How much frustration a ferromagnet on a modulated diamond lattice survives, J = (−0.5, −1, J₃, −1)

Spins 1/2 sit on an infinite diamond lattice with a periodic pattern of couplings. Its 3D cell has four sites (A1 to A4), and A4(0,0,−1) is A4 shifted by (0,0,−1) cells. Each cell's eight bonds form four symmetry classes:
class 1, J₁ = −0.5: A1–A2, A3–A4 (making dimers)
class 2, J₂ = −1: A1–A3, A2–A4(0,0,−1) (making dimers)
class 3, J₃ > 0: A1–A2(0,−1,0), A3–A4(0,−1,0) (making dimers)
class 4, J₄ = −1: A1–A2(−1,0,0), A3–A4(1,−1,0) (making dimers)
H = Σ J Sᵢ·Sⱼ counts each bond once, with ħ = 1. Bound J₃*, the largest J₃ at which the fully polarized state is a ground state.

Bounds are rounded outwards (lower ones down, upper ones up), and a tiny safety margin can shift even round values. Gaps and percentages come from the printed bounds.

Let p₁, p₂, p₃, p₄ average the singlet projector Π = 1/4 − S·S by class. A cell's energy exceeds the polarized state's by p₁ + 2p₂ − 2J₃p₃ + 2p₄. Three spins obey aΠ₁₂ + bΠ₂₃ ≥ Π₁₃/(1/a + 1/b) for a, b > 0, like conductances in series. The path A1–A3–A4(1,−1,0)–A3(1,−1,0)–A1(1,−1,0)–A2(0,−1,0) spans a class-3 bond. Sharing each ferromagnetic coupling among that path's symmetry copies gives 1/2 to its one class-1 bond, 1/2 to each of its two class-2 bonds and 1/2 to each of its two class-4 bonds. So J₃* ≥ 1/(2 + 2 × 2 + 2 × 2) = 1/10.

To test magnons of long wavelength, tilt the spins by small angles proportional to u = 0, 1, 0, 1 on A1, A2, A3, A4, growing by 2, 4 and 0 per cell along the axes. A bond's Π is then proportional to (Δu)², and by class Σ(Δu)² is 2 × 1² = 2, 0, 2 × 3² = 18 and 2 × 1² = 2. So J₃* ≤ (0.5 × 2 + 2)/18 = 1/6 < 0.167.

A search for compact bound states of two, three or four magnons found none that beats one magnon.

Spread the coefficients of p₁ + 2p₂ − 2J₃p₃ + 2p₄ over a cluster to make an operator W, perhaps with added terms whose weights cancel over equivalent places. If W ≥ 0, then summing its symmetry copies shows that no state lies below the polarized one, so J₃* ≥ J₃. Here are three of 15 clusters tried with tuned weights, each the best trade-off of bound and simplicity in its size range:
I, a hexagon: A1, A2, A1(1,0,0), A3(1,0,0), A4(1,−1,0), A3
II, a class-3 bond with its six neighbours and four further sites: A1, A2(0,−1,0), A2(−1,0,0), A1(1,−1,0), A2, A1(0,−1,0), A3, A4(0,−1,−1), A3(−1,0,−1), A4(1,−1,0), A3(1,−1,0), A4(−1,0,−1)
III, a hexagon with six of its twelve neighbours and two further sites: A1, A2, A1(0,1,0), A3(0,1,0), A4, A3, A1(1,0,0), A3(−1,1,0), A2(−1,0,0), A4(1,−1,0), A4(1,0,0), A2(−1,1,0), A3(1,0,0), A1(−1,1,0)
The table has the best J₃ at which a search by Newton's method certified each, to 0.001, with the number of free weights in brackets.
cluster | sites | equal weights | tuned weights | added pair terms | added four-site terms | gap relative to 0.167 | seconds
I | 6 | 0.099 | 0.099 (2) | 0.099 (3) | none free | 41% | 0.2
II | 12 | 0.083 | 0.099 (3) | 0.151 (10) | not run | 9.6% | 2
III | 14 | 0.117 | 0.129 (6) | 0.164 (19) | not run | 1.8% | 11

At J₃ = 0.12, number the sites of III from 1 to 14 and share out these weights evenly:
Π, class 1, total 1: 0.5 over 1–2, 5–6; 0.5 over 11–13, 12–14
Π, class 2, total 2: 0.3 over 1–6; 0.3 over 3–4; 1.4 over 7–13, 8–14
Π, class 3, total −0.24: −0.14 over 2–3, 4–5; −0.1 over 9–14, 10–13
Π, class 4, total 2: 0.4 over 1–9, 6–10; 1 over 2–7, 5–8; 0.6 over 3–12, 4–11
Interval Cholesky factorization proves W ≥ 0.0027 outside the polarized multiplet, where it vanishes, so J₃* ≥ 0.12. The table's 0.129 comes from a separate certificate at that J₃, with the weights tuned to seven decimals.

The best lower bound is the table's entry for III with added pair terms, whose certificate isn't printed. So 0.164 ≤ J₃* ≤ 0.167. Cluster III closes 96% of the distance from 0.1 to 0.167.